Casimir bounds for spins 5/2 on a polyhedron of 5 triangles, 4 quadrilaterals and 1 pentagon

All 10 sites have spin s = 5/2. H = Σ J Sᵢ·Sⱼ over 18 bonds:
J = 1 on the path 1–2–…–10, 1–3, 1–7, 2–9, 3–10, 4–6, 4–7, 5–7, 6–10, 8–10
Bound E₀, the lowest of its 6.0×10⁷ energies, by splitting H into solvable pieces.

Bounds are rounded outwards (lower ones down, upper ones up). Gaps, the slack and its shares come from the printed numbers.

If H is a sum of pieces, E₀ is at least the sum of their lowest eigenvalues. S(A) sums the spins on the sites A, so S(A)² = Σ s(s+1) + 2Σ Sᵢ·Sⱼ. Two such spins of sizes a and b, coupled to c (written a ⊗ b → c), have S(A)·S(B) = [c(c+1) − a(a+1) − b(b+1)]/2. Images are under (1 8)(2 9)(3 10)(4 6).

Minimizing each bond, E₀ ≥ −18×(5/2)×(5/2 + 1) = −157.5. That would need S₇·S(1,4,5,6,8) = −5×8.75 = −43.75, below its minimum −33.75.

A star is a site with some of its neighbours. A linear program shares the couplings among stars:
  0.5 S₇·S(1,4,5,6,8) ≥ −0.5×(5/2)×(25/2 + 1) = −16.875
  0.5 S₃·S(1,2,4,10) ≥ −0.5×(5/2)×(10 + 1) = −13.75; likewise S₁₀·S(3,6,8,9)
  0.5 S₄·S(3,5,6,7) ≥ −0.5×(5/2)×(10 + 1) = −13.75; likewise S₆·S(4,5,7,10)
  0.5 S₁·S(2,3,7) ≥ −0.5×(5/2)×(15/2 + 1) = −10.625; likewise S₈·S(7,9,10)
  0.5 S₂·S(1,3,9) ≥ −0.5×(5/2)×(15/2 + 1) = −10.625; likewise S₉·S(2,8,10)
  0.5 S₅·S(4,6,7) ≥ −0.5×(5/2)×(15/2 + 1) = −10.625
Pairs in several pieces get their full J: 2×0.5 = 1 on 1–2, 1–3, 1–7, 2–3, 2–9, 3–4, 3–10, 4–5, 4–6, 4–7, 5–7 (and pairs equivalent by symmetry). So E₀ ≥ −16.875 − 2×13.75 − 2×13.75 − 2×10.625 − 2×10.625 − 10.625 = −125. No weights do better: ⟨Sᵢ·Sⱼ⟩ = −8.75 on 1–2, 3–10, 4–6, 5–7, 8–9; −6.25 on 1–3, 1–7, 2–3, 2–9, 3–4, 4–5, 4–7, 5–6, 6–7, 6–10, 7–8, 8–10, 9–10 obeys all such inequalities at this energy. But it makes S(4,5,6,7)² = 35 + 2×(−4×6.25 − 2×8.75) = −50, below its minimum 0.

Adding triangles and tetrahedra:
  0.5 S(4,5,6,7)² ≥ 0
  0.5 S(1,2,3)² ≥ 0.5×(1/2)×(3/2) = 0.375; likewise S(8,9,10)²
  0.5 S₃·S(4,10) ≥ −0.5×(5/2)×(5 + 1) = −7.5; likewise S₁₀·S(3,6)
  S₇·S(1,8) ≥ −(5/2)×(5 + 1) = −15
  S₂·S₉ ≥ −(5/2)×(5/2 + 1) = −8.75
  0.5 S₃·S₄ ≥ −0.5×(5/2)×(5/2 + 1) = −4.375; likewise S₆·S₁₀
Pairs in several pieces get their full J: 2×0.5 = 1 on 3–4, 3–10 (and pairs equivalent by symmetry). Subtract the squares' s(s+1) terms, 5×8.75 = 43.75. So E₀ ≥ 2×0.375 − 2×7.5 − 15 − 8.75 − 2×4.375 − 43.75 = −90.5. Bicliques such as S(1,4)·S(3,7) gain nothing.

Any state's mean energy bounds E₀ from above. A collinear state with 3, 6, 7, 9 down frustrates 1–2, 4–5, 6–7, 8–10 and gives −14×6.25 + 4×6.25 = −62.5. In a coupled state Sᵢ acts as gᵢS(A) (projection theorem), with g = 1 at first. Joining A to B adds the energy K times the product S(A)·S(B), where K = Σ J gᵢgⱼ over the bonds between them:
  Align S(1,5,8) to 15/2: g = 1/3.
  Align S(2,10) to 5: g = 1/2.
  Align S(3,6,9) to 15/2: g = 1/3.
  S(3,6,9) with S₄, 15/2 ⊗ 5/2 → 5: product (30 − 63.75 − 8.75)/2 = −21.25, K = 2×1×(1/3) = 2/3, energy −85/6; g scales by (63.75 − 21.25)/30 = 17/12 and −5/12.
  S(2,10) with S(3,4,6,9), 5 ⊗ 5 → 2: product (6 − 30 − 30)/2 = −27, K = 5×1×(17/36)×(1/2) = 85/72, energy −31.875; g scales by 1/2 and 1/2.
  S(1,5,8) with S(2,3,4,6,9,10), 15/2 ⊗ 2 → 11/2: product (35.75 − 63.75 − 6)/2 = −17, K = 2×1×(1/4)×(1/3) + 3×1×(17/72)×(1/3) + 1×(−5/24)×(1/3) = 1/3, energy −17/3; g scales by (63.75 − 17)/35.75 = 17/13 and −4/13.
  S(1…6,8,9,10) with S₇, 11/2 ⊗ 5/2 → 3: product (12 − 35.75 − 8.75)/2 = −16.25, K = 3×1×(17/39) + 1×(5/78) + 1×(−17/234) = 152/117, energy −190/9.
So E₀ ≤ −85/6 − 31.875 − 17/3 − 190/9 = −5243/72, with S = 3.

method | certified E₀ | relative gap to −75.461
18 bonds | ≥ −157.500 | 109%
+ 90 stars | ≥ −125.000 | 66%
+ 7 triangles and tetrahedra | ≥ −90.500 | 20%
+ 7 bicliques | ≥ −90.500 | 20%
+ mixtures of S(A)², S(B)², S(A)·S(B) (1 s) | ≥ −79.788 | 5.7%
SDP, ⟨O†O⟩ ≥ 0 for O linear in the spins (25 moments, <0.1 s) | ≥ −91.580 | 21%
SDP, O quadratic (560 moments, 0.4 s) | ≥ −76.882 | 1.9%
collinear | ≤ −62.500 | 17%
coupled | ≤ −72.819 | 3.5%
matrix-product state (80 multiplets kept, S = 3, 8 s) | ≤ −75.461 | 0

Uncertified ⟨Sᵢ·Sⱼ⟩, averaged over images, in the matrix-product state (coupled state in brackets): −2.37 (−1.38) on 1–2, −1.52 (−1.38) on 1–3, −6.92 (−7.08) on 1–7, −5.96 (−6.38) on 2–3, −6.57 (−6.38) on 2–9, −7.05 (−6.73) on 3–4, −6.25 (−6.38) on 3–10, −0.29 (−0.08) on 4–5, −6.86 (−7.08) on 4–6, −0.64 (0.07) on 4–7, −6.30 (−7.08) on 5–7. The last split's slack, −75.461 + 90.5 = 15.039, divides among its pieces by how far their means in that state (from unrounded correlations) exceed their minima:
piece | mean | minimum | share with images
0.5 S(1,2,3)² | 3.28 | 0.375 | 39%
0.5 S(4,5,6,7)² | 2.5 | 0 | 17%
S₂·S₉ | −6.57 | −8.75 | 14%
0.5 S₃·S₄ | −3.52 | −4.375 | 11%
0.5 S₃·S(4,10) | −6.65 | −7.5 | 11%
S₇·S(1,8) | −13.85 | −15 | 8%